Building the Kantorovich potential of three electrons on 6 sites of a triangular lattice

A finite lattice model has three electrons, at most one per site. Along two unit vectors at 60°, the sites are A (2,0), B (1,1), C (0,2), D (1,2), E (0,3), F (1,3):

    A
   B
  C D
   E F

The Coulomb pair energy 100/r is rounded to w = 100, 58, 50, 38 at squared distances r² = 1, 3, 4, 7. The mean occupations are ρ = A 0.2, B 0.4, C 0.8, D 0.8, E 0.4, F 0.4. A plan is a mixture of configurations (lists of occupied sites) with these means, and V is the least mean repulsion of any plan. No quantum state with these occupations has less.

The pair energies are
    B   C   D   E   F
A 100  50  58  38  38
B     100 100  58  50
C         100 100  58
D             100 100
E                 100

Given any potential u on the sites, call a configuration's repulsion minus its sum of u its net energy. If c is the lowest of the 20 net energies, averaging gives V ≥ c + Σ u_i ρ_i. Start from the Hartree potential Σ_{j≠i} w_ij ρ_j, rounded: u = A 157, B 223, C 193, D 212, E 231, F 194. The lowest is BEF, with c = 208 − 223 − 231 − 194 = −440, so V ≥ −440 + 614.6 = 174.6.

If every lowest configuration has at most k electrons in a set S, but ρ(S) > k, raising u on S by δ gains δ(ρ(S) − k), until a fuller configuration ties. Each step scans many sets for an S with a large gain. It lists the configurations that are lowest, then one that ties with them soonest and its present net energy.
1. S = CD has ρ = 1.6 but gets none from BEF. BDE has 1 there, at 258 − 223 − 212 − 231 = −408, so δ = 32. Now u = (157, 223, 225, 244, 231, 194), c = −440, V ≥ 225.8.
2. S = CDEF has ρ = 2.4 but gets 2 from BDE, BEF. CDF has 3 there, at 258 − 225 − 244 − 194 = −405, so δ = 35. Now u = (157, 223, 260, 279, 266, 229), c = −510, V ≥ 239.8.
3. S = ABCD has ρ = 2.2 but gets at most 2 from BDE, BEF, CDF. ACD has 3 there, at 208 − 157 − 260 − 279 = −488, so δ = 22. Now u = (179, 245, 282, 301, 266, 229), c = −554, V ≥ 244.2.
4. S = BC has ρ = 1.2 but gets 1 from ACD, BDE, CDF. BCF has 2 there, at 208 − 245 − 282 − 229 = −548, so δ = 6. Now u = (179, 251, 288, 301, 266, 229), c = −560, V ≥ 245.4.
5. S = CE has ρ = 1.2 but gets 1 from ACD, BCF, BDE, CDF. CDE has 2 there, at 300 − 288 − 301 − 266 = −555, so δ = 5. Now u = (179, 251, 293, 301, 271, 229), c = −565, V ≥ 246.4.

The lowest configurations can now be mixed into ρ, and such a plan attains the bound:
probability | configuration | repulsion | sum of u
0.2 | ACD | 50 + 58 + 100 = 208 | 773
0.2 | BCF | 100 + 50 + 58 = 208 | 773
0.2 | BDE | 100 + 58 + 100 = 258 | 823
0.2 | CDE | 100 + 100 + 100 = 300 | 865
0.2 | CDF | 100 + 58 + 100 = 258 | 823
Hence V = 0.2·208 + 0.2·208 + 0.2·258 + 0.2·300 + 0.2·258 = 246.4, which is 60.8 below the mean field, Σ_{i<j} w_ij ρ_i ρ_j = 307.2. Relative to that 60.8, the gap was 118% initially, 34% after step 1, 3.6% after step 3 and 1.6% after step 4.